The three lowest ³S levels of Li⁺, with the nucleus screened at κ = 0.01

Two electrons move in continuous space around a fixed nucleus of charge 3. In atomic units,
H = p₁²/2 + p₂²/2 − 3exp(−0.01r₁)/r₁ − 3exp(−0.01r₂)/r₂ + 1/r₁₂.
The ³S sector has L = 0, even parity and antisymmetry in the positions of 1 and 2. Its continuum starts at E∞, the screened 1s energy of Li²⁺. Enclose its lowest levels E₁ ≤ E₂ ≤ E₃, relative to the binding energies Bₖ = E∞ − Eₖ, taking the bound on E₄ from a homotopy.

Bounds and the final ranges are rounded outwards (lower ends down, upper ends up), but Ritz values along the path to the nearest. Gaps, shortfalls and margins come from the printed numbers, unless stated otherwise.

The start. Dropping 1/r₁₂ leaves H(0), two electrons in −3exp(−0.01r)/r. Counting nodes in interval arithmetic gives −4.470074835 ≤ E∞ ≤ −4.470074834. Every other orbital lies above −1.1, and twice that exceeds E∞, so below E∞ one electron stays in 1s. Screening raises a level by between 0 and 0.03:
orbital | Coulomb | screened ≥ | Coulomb + 0.03
2s | −1.125000 | −1.095306 | −1.095000
3s | −0.500000 | −0.470666 | −0.470000
4s | −0.281250 | −0.252424 | −0.251250
5s | −0.180000 | −0.151802 | −0.150000
6s | −0.125000 | −0.097542 | −0.095000
7s | −0.091837 | −0.065225 | −0.061837
8s | −0.070313 | −0.044636 | −0.040313
9s | −0.055556 | −0.030899 | −0.025556
10s | −0.045000 | −0.021428 | −0.015000
Adding E∞, the lowest ³S levels of H(0) are at least −5.5654 (1s2s), −4.9408 (1s3s), −4.7225 (1s4s), −4.6219 (1s5s), −4.5677 (1s6s), −4.5353 (1s7s), −4.5148 (1s8s), −4.5010 (1s9s) and −4.4916 (1s10s).

The homotopy. H(t) = H(0) + t/r₁₂ increases with t, so a lower bound on a level holds for all later t. Each step picks a t at which level j is still under the known bound ρ on level j + 1, and bounds level j by Temple's inequality, Eⱼ ≥ ⟨H⟩ − σ²/(ρ − ⟨H⟩), for a function of 105 terms with variance σ². It starts from H(0)'s level 8, and rounds each bound down:
t | known | ⟨H(t)⟩ | σ² | new
0.325 | E₈ ≥ −4.501 | −4.50145 | 1.79e-7 | E₇ ≥ −4.5019
0.64 | E₇ ≥ −4.5019 | −4.50281 | 6.66e-7 | E₆ ≥ −4.5036
0.96 | E₆ ≥ −4.5036 | −4.50478 | 1.46e-6 | E₅ ≥ −4.5061
1 | E₅ ≥ −4.5061 | −4.52862 | 2.95e-6 | E₄ ≥ −4.5288
So the index falls from 8 to 4, and that level's Ritz value at t = 1 is −4.5286.

The lowest Ritz values along the path, in the homotopy's space of 105 terms:
t | E₁ | E₂ | E₃ | E₄ | E₅
0 | −5.5654 | −4.9407 | −4.7225 | −4.6219 | −4.5676
0.25 | −5.4274 | −4.8725 | −4.6824 | −4.5957 | −4.5492
0.5 | −5.2956 | −4.8084 | −4.6451 | −4.5714 | −4.5322
0.75 | −5.1701 | −4.7486 | −4.6105 | −4.5490 | −4.5167
1 | −5.0512 | −4.6930 | −4.5788 | −4.5286 | −4.5026

Temple and Lehmann. Take the bound on E₄ as ρ = −4.5288. No level lies between E₃ and ρ, so (H − E₃)(H + 4.5288) ≥ 0. Any ψ with ⟨H⟩ < −4.5288 and variance σ² then gives E₃ ≥ ⟨H⟩ − σ²/(−4.5288 − ⟨H⟩). Temple's bound uses the third Rayleigh–Ritz function, and Lehmann's the function that maximizes the right-hand side, among
ψ = P(Ω) exp(−3r₁ − 0.65r₂) + P(Ω − 2) exp(−4.5r₁ − 4.5r₂) − (1 ↔ 2),
where each P(n) is any polynomial of degree n in r₁, r₂, r₁₂ (absent for n < 0). The table gives the Ritz upper bound, that function's variance, the two lower bounds, and the gap from Lehmann to Ritz.
Ω | terms | Ritz | σ² | Temple | Lehmann | gap/B₃ | seconds
1 | 4 | 0.33 | 13.0 | – | – | – | 0.03
2 | 10 | −4.07 | 4.79 | – | – | – | 0.06
3 | 21 | −4.568 | 0.0443 | −5.7 | −4.632 | 0.59 | 0.2
4 | 38 | −4.5779 | 0.00599 | −4.70 | −4.5801 | 0.020 | 0.3
5 | 63 | −4.57875 | 5.02e-4 | −4.589 | −4.57891 | 0.0015 | 0.9
6 | 97 | −4.578790 | 2.946e-5 | −4.57938 | −4.578809 | 1.7e-4 | 2
7 | 142 | −4.5787923 | 1.49e-6 | −4.578823 | −4.5787947 | 2.2e-5 | 4
8 | 199 | −4.57879236 | 1.02e-7 | −4.5787945 | −4.57879265 | 2.7e-6 | 8
Up to Ω = 2 the Ritz value exceeds −4.5288, so no lower bound is given. At Ω = 3, by the unrounded values, Lehmann gives up about 0.0021 in ⟨H⟩ to cut σ² from 0.0443 to 0.00246. Interval arithmetic certifies −4.57879265 ≤ E₃ ≤ −4.57879236, and the upper bound gives the scale B₃ ≈ 0.1087.

A certificate of 10 terms:
ψ = (1 − 2.3r₂ − 0.11r₁₂ + 0.81r₂² + 0.016r₁r₂ − 0.018r₁r₁₂ + 0.027r₁₂² + 0.00053r₁r₂r₁₂ − 0.0018r₁₂³ − 0.011r₂⁴) exp(−3r₁ − 0.65r₂) − (1 ↔ 2)
has ⟨H⟩ ≈ −4.57587 and σ² ≈ 5.99e-4. Subtracting 5.99e-4/0.04707 gives E₃ ≥ −4.5886, which is 0.090 B₃ short of the upper bound. Refitting without each term in turn, with unrounded coefficients, multiplies the shortfall by 10, 10, 3.0, 11, 1.1, 1.1, 2.0, 1.0, 1.4, 12.

What mattered for E₃. With the space at Ω = 6 restricted in one way at a time, the unrounded bounds lie this far from the unrounded Ritz value at Ω = 8, in units of B₃:
restriction | terms | Ritz above | Lehmann below
full space | 97 | 1.6e-5 | 1.5e-4
without exp(−4.5r₁ − 4.5r₂) | 84 | 2.8e-5 | 0.0010
no r₁₂ in P | 34 | 0.0010 | 0.070
even powers of r₁₂ in P | 58 | 1.4e-4 | 0.037
P linear in r₁₂ | 59 | 2.7e-5 | 0.0051
P quadratic in r₁₂ | 76 | 1.7e-5 | 4.2e-4

Level 2. The lower bound on E₃, rounded down, now serves as ρ = −4.579, with
ψ = P(Ω) exp(−3r₁ − 0.87r₂) + P(Ω − 2) exp(−4.5r₁ − 4.5r₂) − (1 ↔ 2).
Ω | terms | Ritz | σ² | Temple | Lehmann | gap/B₂ | seconds
1 | 4 | −4.18 | 5.22 | – | – | – | 0.03
2 | 10 | −4.683 | 0.0345 | −5.02 | −4.731 | 0.22 | 0.05
3 | 21 | −4.6925 | 0.00342 | −4.723 | −4.6942 | 0.0076 | 0.2
4 | 38 | −4.69301 | 2.94e-4 | −4.6956 | −4.69317 | 7.2e-4 | 0.3
5 | 63 | −4.693027 | 8.59e-6 | −4.693103 | −4.693049 | 9.9e-5 | 0.9
6 | 97 | −4.6930275 | 1.98e-6 | −4.693045 | −4.6930320 | 2.0e-5 | 2
7 | 142 | −4.69302752 | 2.04e-7 | −4.6930294 | −4.69302803 | 2.3e-6 | 4
Up to Ω = 1 the Ritz value exceeds −4.579, so no lower bound is given. At Ω = 2, by the unrounded values, Lehmann gives up about 0.0029 in ⟨H⟩ to cut σ² from 0.0345 to 0.00510. So −4.69302803 ≤ E₂ ≤ −4.69302752, and the upper bound gives the scale B₂ ≈ 0.2230.

A certificate of 9 terms:
ψ = (1 − 2.3r₂ − 0.2r₁₂ + 0.23r₂² + 0.049r₁r₂ − 0.052r₁r₁₂ + 0.035r₁₂² + 0.16r₂³) exp(−3r₁ − 0.87r₂) + (0.89r₂r₁₂) exp(−4.5r₁ − 4.5r₂) − (1 ↔ 2)
has ⟨H⟩ ≈ −4.69184 and σ² ≈ 5.49e-4. Subtracting 5.49e-4/0.11284 gives E₂ ≥ −4.6968, which is 0.017 B₂ short of the upper bound. Refitted without each term in turn, the shortfall grows by factors of 3.8, 5.4, 5.9, 1.2, 1.3, 1.3, 3.8, 10, 1.8.

Where the slack in E₂ is. By quadrature, each range of the larger distance holds these shares of the Ritz function's probability and variance:
max(r₁, r₂) | probability at Ω = 6 | σ² at Ω = 2 | σ² at Ω = 6
below 0.2 | < 0.1% | 5.1% | 16.4%
0.2 to 1 | 0.6% | 45.6% | 34.1%
1 to 6 | 49.8% | 45.0% | 44.4%
6 to 20 | 49.6% | 4.3% | 5.1%
above 20 | < 0.1% | < 0.1% | < 0.1%

Level 1. The lower bound on E₂, rounded down, now serves as ρ = −4.694, with
ψ = P(Ω) exp(−3r₁ − 1.7r₂) + P(Ω − 2) exp(−4.5r₁ − 4.5r₂) − (1 ↔ 2).
Ω | terms | Ritz | σ² | Temple | Lehmann | gap/B₁ | seconds
0 | 1 | −4.11 | 12.1 | – | – | – | 0.03
1 | 4 | −4.98 | 0.561 | −7.0 | −5.41 | 0.74 | 0.04
2 | 10 | −5.044 | 0.0689 | −5.25 | −5.063 | 0.033 | 0.07
3 | 21 | −5.05073 | 0.00895 | −5.076 | −5.05159 | 0.0015 | 0.2
4 | 38 | −5.051150 | 5.82e-4 | −5.0528 | −5.051191 | 7.1e-5 | 0.4
6 | 97 | −5.05117181 | 1.52e-6 | −5.0511761 | −5.05117215 | 5.9e-7 | 2
Up to Ω = 0 the Ritz value exceeds −4.694, so no lower bound is given. At Ω = 2, by the unrounded values, Lehmann gives up about 0.0083 in ⟨H⟩ to cut σ² from 0.0689 to 0.00894. So −5.05117215 ≤ E₁ ≤ −5.05117181, and the upper bound gives the scale B₁ ≈ 0.5811.

A certificate of 8 terms:
ψ = (r₁₂ + 15r₂² − 1.6r₂³ + 1.9r₂²r₁₂ − 0.8r₂r₁₂² + 1.2r₂⁴ − 0.73r₁r₂³ + 0.73r₁r₂²r₁₂) exp(−3r₁ − 1.7r₂) − (1 ↔ 2)
has ⟨H⟩ ≈ −5.05058 and σ² ≈ 8.82e-4. Subtracting 8.82e-4/0.35658 gives E₁ ≥ −5.0531, which is 0.0033 B₁ short of the upper bound. Refitted without each term in turn, the shortfall grows by factors of 2.5, 69, 1.6, 2.9, 2.4, 4.6, 2.6, 2.6.

Uncertified moments of three trial functions for E₁, where a cusp is the mean logarithmic slope of ψ at contact:
function | Ritz, Ω = 2 | Lehmann, Ω = 2 | Ritz, Ω = 6
⟨r₁⟩ = ⟨r₂⟩ | 1.420 | 1.340 | 1.494
⟨r₁₂⟩ | 2.419 | 2.266 | 2.562
⟨1/r₁₂⟩ | 0.4793 | 0.5119 | 0.4620
cusp in r₁ (Kato's value: −3) | −2.977 | −2.997 | −3.000

What the starting level buys:
start at t = 0 | steps in t | E₄ ≥ | margin over E₃'s upper bound, in B₃
E₄ ≥ −4.6219 | none | −4.6219 | too low
E₅ ≥ −4.5677 | 0.525 | −4.5703 | 0.078
E₆ ≥ −4.5353 | 0.44, 0.875 | −4.5402 | 0.36
E₇ ≥ −4.5148 | 0.375, 0.745, 1 | −4.5289 | 0.46
E₈ ≥ −4.501 | 0.325, 0.64, 0.96, 1 | −4.5288 | 0.46
E₉ ≥ −4.4916 | 0.28, 0.555, 0.83, 1, 1 | −4.5288 | 0.46

What follows. One unit of energy is about 27.211 eV, and the approximate values come from the lower ends. The last 2 columns show how far each lower bound falls short of the best upper one, divided by that level's scale.
k | Bₖ | ≈ Bₖ in eV | H(0) | Lehmann
1 | 0.58109697 to 0.58109732 | 15.8 | 0.88 | 5.9e-7
2 | 0.22295268 to 0.22295320 | 6.07 | 1.1 | 2.3e-6
3 | 0.10871752 to 0.10871782 | 2.96 | 1.3 | 2.7e-6
The fourth ³S level is bound by at most 0.059.